Proving Temple's hypothesis for ¹Σ⁺, ³Σ⁺ and ³Π in NeB¹³⁺ at R = 0.25 bohr

Two electrons move in the continuum around fixed nuclei: Ne and B are a distance R apart, where R = 0.25. In atomic units Ĥ = h₁ + h₂ + 1/r₁₂, with h = −∇²/2 − 10/r_Ne − 5/r_B. Energies omit the nuclear repulsion, 50/0.25 = 200. The point group is C∞v, of whose rotations about the z axis only multiples of 45° are used to sort the states. In each of the sectors ¹Σ⁺ (totally symmetric), ³Σ⁺ and ³Π (transforming like x), the levels are E₀ ≤ E₁ ≤ …, with each multiplet counted once. How much repulsion must a bound on E₁ keep for Temple's inequality to bound E₀?

Bounds are rounded outwards (lower ones and ρ down, upper ones up). Gaps and widths come from the printed numbers, and the gaps are rounded up.

For a normalized ψ of K symmetrized correlated Gaussians, λ = ⟨Ĥ⟩ is an upper bound and r = (Ĥ − λ)ψ is the residual. If λ < ρ ≤ E₁, then (Ĥ − E₀)(Ĥ − ρ) ≥ 0, which gives Temple's E₀ ≥ λ − ‖r‖²/(ρ − λ). Even with half its kinetic energy, h is certified to stay above −123. So with T the electrons' kinetic energy and any s > 0, Ĥ + c ≥ (T + s)/2 for c = 246 + s/2. Dividing the product by Ĥ + c discounts the residual's short wavelengths, and gives the weighted bound E₀ ≥ λ − μ(ρ + c)/(ρ − λ) for a certified μ ≥ 2⟨r|(T + s)⁻¹|r⟩. Both norms are rounded up far enough to cover the rounding of λ.

The states of h below −9.4 are counted by the eigenvalues above 1 of its Birman–Schwinger kernel. Expanding that in 1300 Sturmians, with a bound on the rest, shows that eigenvalue number 15 is at most 0.898, so there are only 14: 6×σ + 3×π + δ. Gaussian orbitals |i⟩ approximate those, and 4×σ + 2×π more, marked °, allow for correlation. Bounds on their residuals prove h ≥ Σ eᵢ|i⟩⟨i| − 9.4(1 − P), where P projects on all 22. These are the main ones used below, with their radius about the centre of charge, their mean inverse distance from each kind of centre (which shows where they sit) and their e:

orbital | √⟨r²⟩ | ⟨1/r_Ne⟩ | ⟨1/r_B⟩ | e
1σ | 0.178 | 9.82 | 4.59 | −70.952
2σ | 0.317 | 4.26 | 5.88 | −34.463
1π | 0.416 | 3.14 | 2.81 | −24.848
3σ | 0.552 | 2.87 | 2.07 | −21.736
4σ | 0.82 | 1.75 | 2.06 | −13.868
5σ | 0.71 | 1.82 | 1.87 | −13.088
2π | 0.74 | 1.70 | 1.73 | −12.693
3π | 0.97 | 1.48 | 1.38 | −11.523
6σ | 1.1 | 1.38 | 1.12 | −10.471
7σ° | 0.70 | 2.87 | 4.47 | −4.975
4π° | 0.53 | 3.15 | 4.06 | −1.918
5π° | 0.55 | 5.08 | 2.89 | −0.985
9σ° | 0.59 | 6.08 | 3.52 | 1.341
10σ° | 0.28 | 11.15 | 5.42 | 33.283

Without repulsion a configuration has its bare energy, the sum of its e. A state with an electron outside P is only known to lie above −70.952 − 9.4 = −80.352, a ceiling on every bound from these orbitals. Bazley's projection restores part of the repulsion: by Cauchy–Schwarz, 1/r₁₂ is at least the operator that is (Q r₁₂ Q)⁻¹ on a set Q of configurations and 0 elsewhere, so that replacement lowers every level. A bound is set either by an eigenvalue of the matrix inside Q or by something left outside. Q starts from the lowest two configurations. Each later step adds the lowest one outside if that holds the bound down, and otherwise the one that gains most at that step. The first few give a certificate: with their bare energies D on a diagonal and a rounded matrix M ≥ Q r₁₂ Q, completing squares in D + M⁻¹ − x leaves as many negative ones as there are eigenvalues below x. That is done with the exact M⁻¹ and shown rounded, without terms under 0.0005, and rounding M and x can leave it a little below the table's row for the same configurations. The conclusions use each table's last row, and not these short certificates. Each table also shows how far below λ the two bounds on E₀ fall with that ρ, rounded up.

¹Σ⁺ has 10·11/2 (σ⊗σ) + 5·6/2 (π⊗π) + 1·2/2 (δ⊗δ) = 71 configurations. With K = 256 (46 s), λ = −135.8212506, ‖r‖² = 41.1, s = 50, c = 271 and μ = 7.68×10⁻⁶.

added to Q | its bare energy | ρ set by | ρ | ρ − λ | Temple gap | weighted gap
nothing |  | 1σ 2σ | −105.42 | 30.4012506 | 1.36 | 0.0000419
(1σ)² | −70.952 − 70.952 = −141.904 | 1σ 2σ | −105.42 | 30.4012506 | 1.36 | 0.0000419
1σ 2σ | −70.952 − 34.463 = −105.415 | Q's matrix | −102.19 | 33.6312506 | 1.23 | 0.0000386
1σ 4σ | −70.952 − 13.868 = −84.820 | Q's matrix | −102.08 | 33.7412506 | 1.22 | 0.0000385
1σ 7σ° | −70.952 − 4.975 = −75.927 | Q's matrix | −101.91 | 33.9112506 | 1.22 | 0.0000383
1σ 10σ° | −70.952 + 33.283 = −37.669 | Q's matrix | −101.73 | 34.0912506 | 1.21 | 0.0000382
1σ 5σ | −70.952 − 13.088 = −84.040 | Q's matrix | −101.70 | 34.1212506 | 1.21 | 0.0000382
all 71 |  | Q's matrix | −101.43 | 34.3912506 | 1.20 | 0.0000379

Dropping the repulsion already gives ρ > λ. For the first three, with x = −102.077:

rows of M | rows of M⁻¹, to four decimals | diagonal of D + M⁻¹ − x
0.218  −0.037  −0.011 | 4.6934  0.5865  0.1331 | −35.1336
−0.037  0.317  −0.092 | 0.5865  3.3378  0.3954 | −0.0002
−0.011  −0.092  0.793 | 0.1331  0.3954  1.3087 | 18.5657

The quadratic form is about −35.134(v₁ − 0.017v₂ − 0.004v₃)² + 18.566(v₃ + 0.021v₂)² + 0.0010v₂². Outside Q nothing is below 1σ 3σ at −92.688, so E₁ ≥ −102.077.

³Σ⁺ has 10·9/2 (σ⊗σ) + 5·4/2 (π⊗π) = 55 configurations. With K = 256 (41 s), λ = −102.360579, ‖r‖² = 41.8, s = 50, c = 271 and μ = 3.13×10⁻⁵.

added to Q | its bare energy | ρ set by | ρ | ρ − λ | Temple gap | weighted gap
nothing |  | 1σ 3σ | −92.69 | 9.670579 | 4.33 | 0.000578
1σ 2σ | −70.952 − 34.463 = −105.415 | 1σ 3σ | −92.69 | 9.670579 | 4.33 | 0.000578
1σ 3σ | −70.952 − 21.736 = −92.688 | Q's matrix | −90.80 | 11.560579 | 3.62 | 0.000488
1σ 6σ | −70.952 − 10.471 = −81.423 | Q's matrix | −90.74 | 11.620579 | 3.60 | 0.000486
1σ 9σ° | −70.952 + 1.341 = −69.611 | Q's matrix | −90.62 | 11.740579 | 3.57 | 0.000481
1π 5π° | −24.848 − 0.985 = −25.833 | Q's matrix | −90.60 | 11.760579 | 3.56 | 0.000481
1π 3π | −24.848 − 11.523 = −36.371 | Q's matrix | −90.60 | 11.760579 | 3.56 | 0.000481
all 55 |  | Q's matrix | −90.54 | 11.820579 | 3.54 | 0.000478

Dropping the repulsion already gives ρ > λ. For the first three, with x = −90.737:

rows of M | rows of M⁻¹, to four decimals | diagonal of D + M⁻¹ − x
0.380  −0.019  −0.005 | 2.6370  0.1013  0.0259 | −12.0410
−0.019  0.531  −0.143 | 0.1013  1.9576  0.2626 | 0.0066
−0.005  −0.143  1.068 | 0.0259  0.2626  0.9716 | 10.2856

The quadratic form is about −12.041(v₁ − 0.008v₂ − 0.002v₃)² + 10.286(v₃ + 0.026v₂)² + 0.0007v₂². Outside Q nothing is below 1σ 4σ at −84.820, so E₁ ≥ −90.737.

³Π has 10·5 (σ⊗π) + 5·1 (π⊗δ) = 55 configurations. With K = 256 (58 s), λ = −93.09998, ‖r‖² = 40.7, s = 50, c = 271 and μ = 9.66×10⁻⁵. This ψ also reaches ³Φ, which Bazley's bound puts above −80.352.

added to Q | its bare energy | ρ set by | ρ | ρ − λ | Temple gap | weighted gap
nothing |  | 1σ 2π | −83.65 | 9.44998 | 4.31 | 0.00192
1σ 1π | −70.952 − 24.848 = −95.800 | 1σ 2π | −83.65 | 9.44998 | 4.31 | 0.00192
1σ 2π | −70.952 − 12.693 = −83.645 | 1σ 3π | −82.48 | 10.61998 | 3.84 | 0.00172
1σ 3π | −70.952 − 11.523 = −82.475 | Q's matrix | −82.24 | 10.85998 | 3.75 | 0.00168
1σ 4π° | −70.952 − 1.918 = −72.870 | Q's matrix | −82.16 | 10.93998 | 3.73 | 0.00167
1σ 5π° | −70.952 − 0.985 = −71.937 | Q's matrix | −82.11 | 10.98998 | 3.71 | 0.00167
1π 4σ | −24.848 − 13.868 = −38.716 | Q's matrix | −82.11 | 10.98998 | 3.71 | 0.00167
all 55 |  | Q's matrix | −82.09 | 11.00998 | 3.70 | 0.00166

Dropping the repulsion already gives ρ > λ. For the first three, with x = −82.238:

rows of M | rows of M⁻¹, to four decimals | diagonal of D + M⁻¹ − x
0.434  −0.027  −0.115 | 2.3874  0.0797  0.2955 | −11.1746
−0.027  0.712  0.026 | 0.0797  1.4086  −0.0298 | 0.0016
−0.115  0.026  0.922 | 0.2955  −0.0298  1.1223 | 0.8853

The quadratic form is about −11.175(v₁ − 0.007v₂ − 0.026v₃)² + 0.893(v₃ − 0.031v₂)² + 0.0013v₂². Outside Q nothing is below the ceiling at −80.352, so E₁ ≥ −82.238.

Below, E₀ is enclosed by λ and the smallest gap. Separate Ritz calculations bound E₁ from above. The width of E₀'s enclosure is given relative to the ionization energy (the ion's ground energy, from a separate trial function, less this level's upper bound: −70.949 + 135.821 = 64.872 for ¹Σ⁺, −70.949 + 102.360 = 31.411 for ³Σ⁺, −70.949 + 93.099 = 22.150 for ³Π).

sector | leading configurations of E₀ → E₁ (uncertified) | E₀ | width | E₁ | E₁ − E₀
¹Σ⁺ | (1σ)² (over 99%) → 1σ 2σ (over 99%) | [−135.8212885, −135.8212506] | 0.000058% | [−101.43, −101.133] | [34.391, 34.689]
³Σ⁺ | 1σ 2σ (over 99%) → 1σ 3σ (over 99%) | [−102.361057, −102.360579] | 0.0015% | [−90.54, −90.497] | [11.820, 11.865]
³Π | 1σ 1π (over 99%) → 1σ 2π (over 99%) | [−93.10164, −93.09998] | 0.0075% | [−82.09, −81.982] | [11.009, 11.120]

The second Ritz value of ψ's Gaussians, −101.096 in ¹Σ⁺, −90.494 in ³Σ⁺ and −81.623 in ³Π, is above E₁ and would be a false ρ. The lowest triplet is ³Σ⁺, as the same methods give ³Π ≥ −93.10164, ³Δ ≥ −81.684 and at least −80.352 in every other sector.